A particle in a polyomino of 22 squares

A · · B C ·
D E F G H ·
I J K L M N
O P Q R S T
U V · · · ·

A to V are unit squares. Bound the lowest eigenvalue λ of the continuum −∇² in the lettered region, with ψ = 0 on its walls. Where is the coarse lower bound's slack?

Bounds are rounded outwards (lower ones down, upper ones up). Gaps come from the printed bounds.

Enlarging the region lowers λ, so the enclosing 6×5 box gives λ ≥ π²(1/36 + 1/25) ≥ 0.6689. Rounding it into a disc of the same area 22 also lowers it (Faber–Krahn), so λ ≥ 2.4048²π/22 ≥ 0.8258. Along a wall-to-wall chord of length ℓ, the kinetic energy is at least π²/ℓ² per unit probability. Summed over the axis-parallel chords through a point, 1/ℓ² is 1/36 + 1/25 = 61/900 in I and O; 1/25 + 1/25 = 2/25 in D; 1/36 + 1/16 = 13/144 in J, L, M, P, R and S; 1/25 + 1/16 = 41/400 in E, G and H; 1/36 + 1/9 = 5/36 in K and Q; 1/25 + 1/9 = 34/225 in F; and no less in A, B, C, N, T, U and V. So λ ≥ 61π²/900 ≥ 0.6689.

The inscribed 5×3 rectangle DEFGHIJKLMOPQRS gives λ ≤ 34π²/225 ≤ 1.492. A better trial state mixes the normalized ground states of four rectangles, each extended by zero: u₁ on DEFGHIJKLMOPQRS (5×3, level 1.492), u₂ on IJKLMNOPQRST (6×2, level 2.742), u₃ on BCGHLMRS (2×4, level 3.085) and u₄ on DEIJOPUV (2×4, level 3.085). Where they overlap, (∫uᵢuⱼ, ∫∇uᵢ·∇uⱼ) is (0.770, 1.06) for u₁u₂; (0.406, 0.411) for u₁u₃ and u₁u₄; (0.372, 0.332) for u₂u₃; (0.303, 0.271) for u₂u₄. These are rounded to the safe side, and ψ = 10u₁ + u₂ + u₃ + u₄ has ∫ψ² ≥ 135.99 and ∫|∇ψ|² ≤ 196.958, so λ ≤ 1.449.

Hersch's method gives each shared edge its own number p, and adds p∫ψ² over that edge to the energy on one side and −p∫ψ² on the other, which changes nothing in total. Each square then separates into intervals with these Robin coefficients at their ends (∞ at walls), and λ is at least the lowest square's level. The table gives each interval's two coefficients and its ground state, with rounded constants and coordinates measured within the square, and adds up the exact levels, each rounded down.

square | x ends: ground state | y ends: ground state | level ≥
A | (∞, ∞): sin(πx) | (−2.95, ∞): sinh(2.93(1−y)) | 9.869 − 8.605 = 1.264
B | (∞, 0.64): sin(1.90x) | (−1.68, ∞): sinh(1.53(1−y)) | 3.595 − 2.339 = 1.256
C | (−0.64, ∞): sin(1.00(1−x)) | (−0.92, ∞): sin(0.486(1−y)) | 1.005 + 0.236 = 1.241
D | (∞, −0.65): sin(0.990x) | (−0.62, 2.95): sin(0.529(1−y) + 0.18) | 0.979 + 0.279 = 1.258
E | (0.65, −0.26): cos(0.442x − 0.97) | (−0.62, ∞): sin(1.03(1−y)) | 0.195 + 1.057 = 1.252
F | (0.26, −0.29): cosh(0.326x + 1.1) | (−0.5, ∞): sin(1.17(1−y)) | −0.107 + 1.358 = 1.251
G | (0.29, 0.5): cos(0.856x − 0.33) | (−0.35, 1.68): sin(0.713(1−y) + 0.40) | 0.732 + 0.508 = 1.240
H | (−0.5, ∞): sin(1.17(1−x)) | (−0.55, 0.92): sinh(0.348(1−y) + 0.40) | 1.358 − 0.122 = 1.236
I | (∞, −0.83): sin(0.702x) | (0.21, 0.62): cos(0.862y − 0.24) | 0.492 + 0.743 = 1.235
J | (0.83, −0.22): cos(0.595x − 0.95) | (0.35, 0.62): cos(0.940y − 0.36) | 0.353 + 0.883 = 1.236
K | (0.22, 0.08): cos(0.537x − 0.39) | (0.53, 0.5): cos(0.973y − 0.50) | 0.288 + 0.947 = 1.235
L | (−0.08, 0.51): cos(0.583x + 0.14) | (0.64, 0.35): cos(0.948y − 0.59) | 0.339 + 0.898 = 1.237
M | (−0.51, 1.65): sin(0.464(1−x) + 0.27) | (0.57, 0.55): cos(1.01y − 0.51) | 0.215 + 1.022 = 1.237
N | (−1.65, ∞): sinh(1.49(1−x)) | (0.57, ∞): sin(1.87(1−y)) | −2.223 + 3.486 = 1.263
O | (∞, −0.7): sin(0.921x) | (0.89, −0.21): cos(0.632y − 0.95) | 0.847 + 0.399 = 1.246
P | (0.7, 0.15): cos(0.858x − 0.68) | (1.69, −0.35): sin(0.715y + 0.40) | 0.735 + 0.511 = 1.246
Q | (−0.15, 0.12): cosh(0.220(1−x) + 0.61) | (∞, −0.53): sin(1.13y) | −0.049 + 1.284 = 1.235
R | (−0.12, 0.46): cos(0.505x + 0.23) | (∞, −0.64): sin(1.00y) | 0.255 + 1.005 = 1.260
S | (−0.46, 0.98): sin(0.243(1−x) + 0.24) | (∞, −0.57): sin(1.09y) | 0.058 + 1.184 = 1.242
T | (−0.98, ∞): sin(0.244(1−x)) | (∞, −0.57): sin(1.09y) | 0.059 + 1.184 = 1.243
U | (∞, −0.67): sin(0.963x) | (∞, −0.89): sin(0.568y) | 0.927 + 0.322 = 1.249
V | (0.67, ∞): sin(1.91(1−x)) | (∞, −1.69): sinh(1.54y) | 3.642 − 2.378 = 1.264

Hence λ ≥ 1.235, set by I, K and Q. Subdividing tightens this. Each row below uses the optimal p on its grid for the lower bound, and Rayleigh–Ritz with piecewise biquadratic functions for the upper one. Graded parts grow as 1:3:5:… from both ends.

parts per side | numbers p | functions | lower | upper | gap/upper | time
1 | 32 | 65 | 1.241 | 1.308 | 5.1% | 10 ms
2 equal | 152 | 305 | 1.267 | 1.301 | 2.6% | 30 ms
4 equal | 656 | 1313 | 1.283 | 1.298 | 1.2% | 70 ms
8 equal | 2720 | 5441 | 1.2904 | 1.2969 | 0.50% | 0.3 s
8 graded | 2720 | 5441 | 1.2929 | 1.2964 | 0.27% | 0.4 s
16 graded | 11072 | 22145 | 1.29528 | 1.29627 | 0.076% | 1.8 s

The certificate's 1.235 closes 87% of the gap between Faber–Krahn's 0.8258 and the upper bound 1.29627.

With undivided squares, the best p makes all 22 levels equal, and their Lagrange multipliers act as probabilities. On the best trial state the 22 inequalities have a total slack of 1.29627 − 1.241 ≈ 0.055. The shares, uncertified, are:

square | multiplier | trial probability | slack
K | 18.6% | 19.1% | 0.8%
L | 15.6% | 16.1% | 0.7%
J | 11.7% | 12.4% | 0.7%
G | 8.8% | 7.8% | 29.0%
F | 6.4% | 6.5% | 5.0%
Q | 6.3% | 6.4% | 4.0%
P | 6.6% | 6.1% | 25.1%
M | 5.9% | 5.6% | 16.4%
R | 4.5% | 4.8% | <0.1%
E | 3.4% | 3.8% | 0.4%
H | 2.9% | 2.5% | 2.1%
I | 2.3% | 2.5% | 0.1%
S | 1.9% | 1.9% | 0.4%
O | 1.7% | 1.6% | 0.7%
D | 0.8% | 0.8% | 3.5%
B | 0.7% | 0.5% | 4.0%
V | 0.5% | 0.4% | 3.4%
N | 0.4% | 0.4% | 2.4%
the other four together | 1.0% | 0.8% | 1.3%